Three proposed lower bounds for 5 spin-polarized electrons in a 3D trap

In the 3D continuum and in oscillator units, 5 spin-polarized electrons have H = Σ (pᵢ² + rᵢ²)/2 + Σ 3/(4rᵢⱼ), with ten pairs. E is the lowest energy.
Test these claims.
(a) Use 1/r ≥ 3/(2·2.6) − r²/(2·2.6³). Each electron's 4 partners reduce its spring constant by 3/2.6³, and the terms rᵢ·rⱼ average to zero, so E ≥ (25/2)·√(1 − 3/2.6³) + 11.25/2.6.
(b) The ground state without repulsion, at 25/2, has a mean rᵢⱼ² of 11/2. By Jensen's inequality E ≥ 25/2 + 7.5/√(11/2).
(c) Keep 0.8 of the trap with the kinetic energy, which scales the energy without repulsion, 25/2, and 0.2 with the repulsion, for a classical minimum: E ≥ (25/2)·√0.8 + 0.2^(1/3)·11.25/3.75^(1/3).

Final and intermediate bounds are rounded outwards (lower ones down, upper ones up) unless marked otherwise, with their coefficients rounded in the safe direction. Gaps come from the printed bounds.

1. A determinant. Fill the unit oscillator's orbitals, labelled by Cartesian quanta: (0,0,0) (1,0,0) (0,1,0) (0,0,1) (1,1,0) for all spins parallel. The pair distribution follows from the form factors ⟨a|e^(ik·r)|b⟩, quoted without e^(−x/2), where x = k²/2. Each mode contributes the Laguerre polynomial Lₙ(y) on the diagonal, and the squared modulus (m!/n!)y^(n−m)[Lₘ^(n−m)(y)]² between m < n quanta, with y half the square of that component of k. The squared form factors between different orbitals average to x/3 for (0,0,0)(1,0,0), (0,0,0)(0,1,0), (0,0,0)(0,0,1); x²/15 for (0,0,0)(1,1,0), (1,0,0)(0,1,0), (1,0,0)(0,0,1), (0,1,0)(0,0,1); x/3 − 2x²/15 + x³/35 for (1,0,0)(1,1,0), (0,1,0)(1,1,0); x³/105 for (0,0,1)(1,1,0).
Averaged over directions, the square of the diagonal form factors' sum is 25 − 50x/3 + 53x²/15 − 26x³/105 + x⁴/105.
Exchange removes the sum of all squared moduli, 5 + 19x²/15 + 2x³/105 + x⁴/105.
Halving the rest, Σ⟨e^(ik·rᵢⱼ)⟩ = (10 − 25x/3 + 17x²/15 − 2x³/15)e^(−x). By Fourier transformation, xʲe^(−x) adds to ⟨rˢ⟩ the Gaussian's value times (−s/2)(1 − s/2)…(j − 1 − s/2).
In Σ⟨1/rᵢⱼ⟩ the powers of x count as 1, 1/2, 3/4, 15/8 times √(2/π), which gives (10 − 25/6 + 0.85 − 1/4)·√(2/π) ≤ 5.1331.
No particle can lose a quantum, so the centre of mass is in its ground state, and the relative motion has the oscillator energy 5 + 6 = 11, half of it kinetic.

2. The upper bound. Stretching only the relative coordinates by t gives ⟨H⟩ ≤ 3/2 + 11/(2t²) + 11t²/2 + 3.8499/t. At t = 1.08, E ≤ 16.196.

3. A bound that holds. 1/r is convex in r², so 1/r ≥ 3/(2d) − r²/(2d³) for any d > 0, which leaves a solvable oscillator. The sum of rᵢⱼ² is the particle number times the sum of squared distances from the centre of mass, so only the relative modes soften, to a frequency Ω. Here Ω² = 1 − 3.75/d³ and the constant is 11.25/d. Filling shells, the relative modes give at least 11Ω. At and near the optimized d:
d = 2.3: Ω = √(1 − 3.75/2.3³) ≥ 0.8317 and E ≥ 3/2 + 11·0.8317 + 11.25/2.3 ≥ 15.540
d = 2.5: Ω = √(1 − 3.75/2.5³) ≥ 0.8717 and E ≥ 3/2 + 11·0.8717 + 11.25/2.5 ≥ 15.588
d = 3.1: Ω = √(1 − 3.75/3.1³) ≥ 0.9349 and E ≥ 3/2 + 11·0.9349 + 11.25/3.1 ≥ 15.412

4. The claims.
(a) comes to about 15.710, which the bounds here don't decide. The argument fails. Σ rᵢ·rⱼ over pairs can be as low as −Σ rᵢ²/2, which replaces 4 by 5 for the relative modes.
(b) comes to about 15.698, which the bounds here don't decide. The argument fails. Jensen's inequality needs the mean rᵢⱼ² of the interacting state, which is free to expand.
(c) comes to 15.415 (rounded down), and is sound. The trap is at least Σ rᵢⱼ²/10, and each of the 10 terms 0.2r²/10 + 3/(4r) is bounded by its own minimum.

Result: 15.588 ≤ E ≤ 16.196. Relative to the trial energy's rise above the free level, 16.196 − 25/2 = 3.696, the gaps are 16.5% (tangent) and 21.1% (claim (c)).